Bose–Hubbard model on the edge-centred triangular lattice at filling 3/2

Each site of the infinite edge-centred triangular lattice (a B site divides each bond of a triangular lattice of A sites) holds any number of bosons, n = b†b. An A site (1/4 of all) has 6 neighbours, and a B site has 2 neighbours.
H = −Σ_⟨ij⟩ K_ij + Σ u_i, with K_ij = b_i†b_j + h.c. and u = 15n(n − 1), to which B sites add 5n.
Bound e, the lowest energy per site at mean density ⟨n⟩ = 3/2.

Bounds and percentage ranges are rounded outwards (lower ends down, upper ends up). Gaps and other percentages come from the printed numbers.

Anderson's bound writes H as a sum of overlapping cluster Hamiltonians h, each at least its lowest level. A chemical potential handles the density: replacing u by v = u − 36n shifts e by −54. Each h conserves N = Σ n, so small N can be diagonalized (levels at or near the minimum are rounded down, to certified floors). For the tail of large N, h is bounded by a sum of one-site floors, since ±K_ij ≤ n_i + n_j.
A bond, from A to B, has h = −K₁₂ + (1/6)v₁ + ½v₂. On |0, 3⟩, |1, 2⟩, |2, 1⟩, |3, 0⟩ it is [−3/2, −√3, 0, 0; −√3, −22, −2, 0; 0, −2, −45/2, −√3; 0, 0, −√3, −3]. For N = 0…4 the lowest levels are 0, −15.604, −21.969, −24.4018, −24.397. For whole n the floor is 2.5n² − 9.5n ≥ 3n − 15 on A and 7.5n² − 24n ≥ 3n − 24 on B, so h ≥ 3N − 39, which is at least −24 from N = 5 on. So e ≥ 54 + 3/2 × (−24.4018) ≥ 17.397.

For the star of bonds around an A site, let h be u − 34.2n at the centre, plus the mean of 3u − 102.6n − 6K over its 6 neighbours. For N = 0…15 the lowest levels are 0, −34.501, −50.334, −65.714, −80.714, −95.351, −109.6, −123.374, −129.859, −131.677, −132.466, −132.4739, −131.73, −130.104, −127.037, −115.454. For whole n the floor is 15n² − 55.2n ≥ 12n − 74.4 on the centre and 7.5n² − 23.1n ≥ 12n − 40.2 on each of 6 tips, so h ≥ 12N − 315.6, which is at least −123.6 from N = 16 on. The stars add up to H with u replaced by u − 34.2n, so e ≥ 51.3 + 1/4 × (−132.4739) ≥ 18.181.

Trial states bound e from above. The best Gutzwiller product of one-site states that was found has probabilities P(0), P(1), … ≈ 0.003, 0.296, 0.655, 0.045, 0.001, <0.001, … with |⟨b⟩| = 0.96 on A, and 0.002, 0.580, 0.414, 0.004, <0.001, … with |⟨b⟩| = 0.80 on B. From its unrounded amplitudes, on-site energy 20.83 and hopping −2.299 give e ≤ 18.531. Products of clusters of 2 and 1 sites, holding 1/6 of the bonds, give 18.503. Those of 4 sites, holding 1/2 of the bonds, give 18.443.

In the table, a cluster's bonds first have equal weights within a class, each with its share of its ends. Then each u, n and bond gets its own weight. The chemical potential is optimized for every entry. Sectors up to the listed N (lower for a row's smaller clusters) are certified one by one, on symmetric states, which hold the lowest level by Perron–Frobenius. A double star is a bond and every bond that touches it. An asterisk means that the tail's floor is reached, so a higher N could do better. Gaps from the reweighted bounds to 18.443 are relative to T = 2.38, the size of the hopping energy in the cluster product.
clusters | sites | N ≤ | states in the largest sector | e ≥ (equal) | e ≥ (reweighted) | gap | seconds
bonds | 2 | 24 | 25 | 17.397 | 17.397 | 44% | 0.09
hexagons | 6 | 15 | 2706 | 18.046 | 18.046 | 17% | 0.5
stars | 7, 3 | 17 | 797 | 18.060 | 18.181 | 11% | 0.6
double stars | 8 | 24 | 64061 | 18.151 | 18.193* | 11% | 72

For the double stars, leaving the weights of n, of u or of the bonds unoptimized gives 18.171, 18.170 or 18.156. With all weights free, also making equivalent sites agree on every P(n) up to n = 5 gives 18.194. Thus 18.194 ≤ e ≤ 18.443, and the Gutzwiller bound is too high by 3.6% to 15% of T.

With the hopping scaled by s, using reweighted stars:
s | e ≥ | Gutzwiller e ≤ | its largest |⟨b⟩|
1/4 | 19.815 | 19.874 | 0.69
1/2 | 19.379 | 19.537 | 0.75
3/4 | 18.817 | 19.074 | 0.88
5/4 | 17.486 | 17.928 | 1.02
3/2 | 16.748 | 17.277 | 1.06
2 | 15.165 | 15.855 | 1.12
As e is concave in s, the true hopping energy at s = 1 is at least (15.165 − 18.443)/1 = −3.278 and at most (18.443 − 19.379)/0.5 = −1.872.